Stretching zero-point energy of bromogermane

Consider the 4 bonds of bromogermane (SMILES [GeH3][Br]), leaving out all other motion: 1 is Ge–Br (2.334 Å, a = 1.37 Å⁻¹); 2, 3 and 4 are Ge–H (1.538 Å, a = 1.46 Å⁻¹). With Δrᵢ a bond's extension and aᵢ its Morse parameter, let xᵢ = aᵢΔrᵢ ∈ ℝ, pᵢ = −i∂/∂xᵢ and yᵢ = 1 − exp(−xᵢ). Wilson's kinetic matrix and B3LYP/def2-SVP force constants, rounded and without couplings under 0.4%, give symmetric matrices g and f. In cm⁻¹, H = p·gp + y·fy, with

p·gp = 0.829p₁² + 36.1(p₂² + p₃² + p₄²) − 0.27(p₁p₂ + p₁p₃ + p₁p₄) − 0.35(p₂p₃ + p₂p₄ + p₃p₄),
y·fy = 28200y₁² + 32100(y₂² + y₃² + y₄²) + 700(y₁y₂ + y₁y₃ + y₁y₄).

Bound its lowest eigenvalue E. All claims are about this model, not about experiment.

Bounds, including any figure marked "at least", are rounded outwards (lower ones down, upper ones up); within lower bounds, ε and d·η/2 are rounded up, and the bonds' energies down, while the full N is shrunk slightly. The percentages below come from the printed numbers.

Uncoupled, each bond would be a Morse oscillator with energy √(gᵢᵢfᵢᵢ) − gᵢᵢ/4, in all 152.6908 + 3·1067.4554 = 3355.0570. Since |2gᵢⱼpᵢpⱼ| ≤ ε(gᵢᵢpᵢ² + gⱼⱼpⱼ²) for ε = |gᵢⱼ|/√(gᵢᵢgⱼⱼ), and likewise for f, paying for the cross terms leaves the shares (0.925, 0.965, 0.965, 0.965) of the gᵢᵢ and (0.964, 0.988, 0.988, 0.988) of the fᵢᵢ. So E ≥ 144.18 + 3·1042.4 = 3271.38, and with one quantum in bond 1 the next level is at least 3558.61.

Completing a square with any vector field F(x) gives p·gp ≥ div F − F·g⁻¹F. Take F = N(y − η) for a matrix N with diagonal d, so that div F = Σdᵢ(1 − yᵢ), and put η = f⁻¹d/2. What remains is a quadratic form, and

E ≥ tr N − d·η/2 whenever f − Nᵀg⁻¹N ⪰ 0.

For N = diag(144.8, 1068, 1068, 1068) that matrix has the pivots 2860, 438, 330, 8.26, and E ≥ 3348.8 − 26.76. The choice N = √(gf) makes the matrix vanish. Its trace is half the sum of the harmonic frequencies 305.5, 2142.3, 2158.2, 2158.2, which before their rounding is at least 3382.05367. It has d = (152.66, 1076.46, 1076.46, 1076.46) and η = (0.00208, 0.0167, 0.0167, 0.0167), whose unrounded values give d·η/2 ≤ 27.19648. A rounded version that passes the test exactly is N = [152.66, −3.3, −3.3, −3.3; 7.11, 1076.44, −2.62, −2.62; 7.11, −2.62, 1076.44, −2.62; 7.11, −2.62, −2.62, 1076.44], which gives 3354.784.

From above, take the product of exp(−bᵢ(1 − mᵢ)xᵢ + bᵢyᵢ), with b = (184.4, 29.82, 29.82, 29.82) and means ⟨y⟩ = m = (0.00209, 0.0167, 0.0167, 0.0167). Its energy is 1664.061 (kinetic) + 1664.027 (variances) + 27.054 (m·fm). Ritz's method multiplies it by polynomials in y. Each distance below is to the best opposite bound, 3354.857655 or 3354.857658, relative to the anharmonic correction 27.19648.

method | bound | distance | time
N diagonal | ≥ 3322.04 | 121% | 20 ms
N full (16 entries) | ≥ 3354.85719 | 0.0017% | 7 ms
degree 0 (1 function) | ≤ 3355.15 | 1.1% | 30 ms
degree 2 (15 functions) | ≤ 3354.8617 | 0.015% | 30 ms
degree 4 (70 functions) | ≤ 3354.857665 | 3.7×10⁻⁵% | 30 ms
degree 6 (210 functions) | ≤ 3354.857658 | 1.1×10⁻⁵% | 50 ms

Temple's inequality, with the variance 0.0003592 at degree 6 and the next level's bound 3558.61, gives E ≥ 3354.857655. That beats the full N. So 3354.857655 ≤ E ≤ 3354.857658 for bromogermane, and the uncoupled value is too high by at least 0.19.

Forcing some entries of N to zero, and maximizing its trace again, shows what the 2 kinds of pair with the largest |NᵢⱼNⱼᵢ| are worth; the loss is the fall in the lower bound. Couplings are relative to the geometric mean of the diagonal, and the correlation of the y's is the Ritz state's.

pairs | bonds | in g | in f | correlation | loss
(1,2) (1,3) (1,4) | Ge–Br, Ge–H | −0.025 | 0.012 | −0.012 | 9.5
(2,3) (2,4) (3,4) | Ge–H, Ge–H | −0.005 | 0 | −0.002 | 15

For other masses, recalculate the full N, and the Ritz value at degree 6 with b and m adapted to the new g. A deuteron on bond 2 makes g₂₂ = 18.29 and 3048.9953 ≤ E ≤ 3048.9960.

Gaps and ratios use the printed bounds unless stated. Intermediate decimals and uncertified values are each rounded from full precision. The final lower bound is from Temple's inequality. The rounded N that is printed proves less.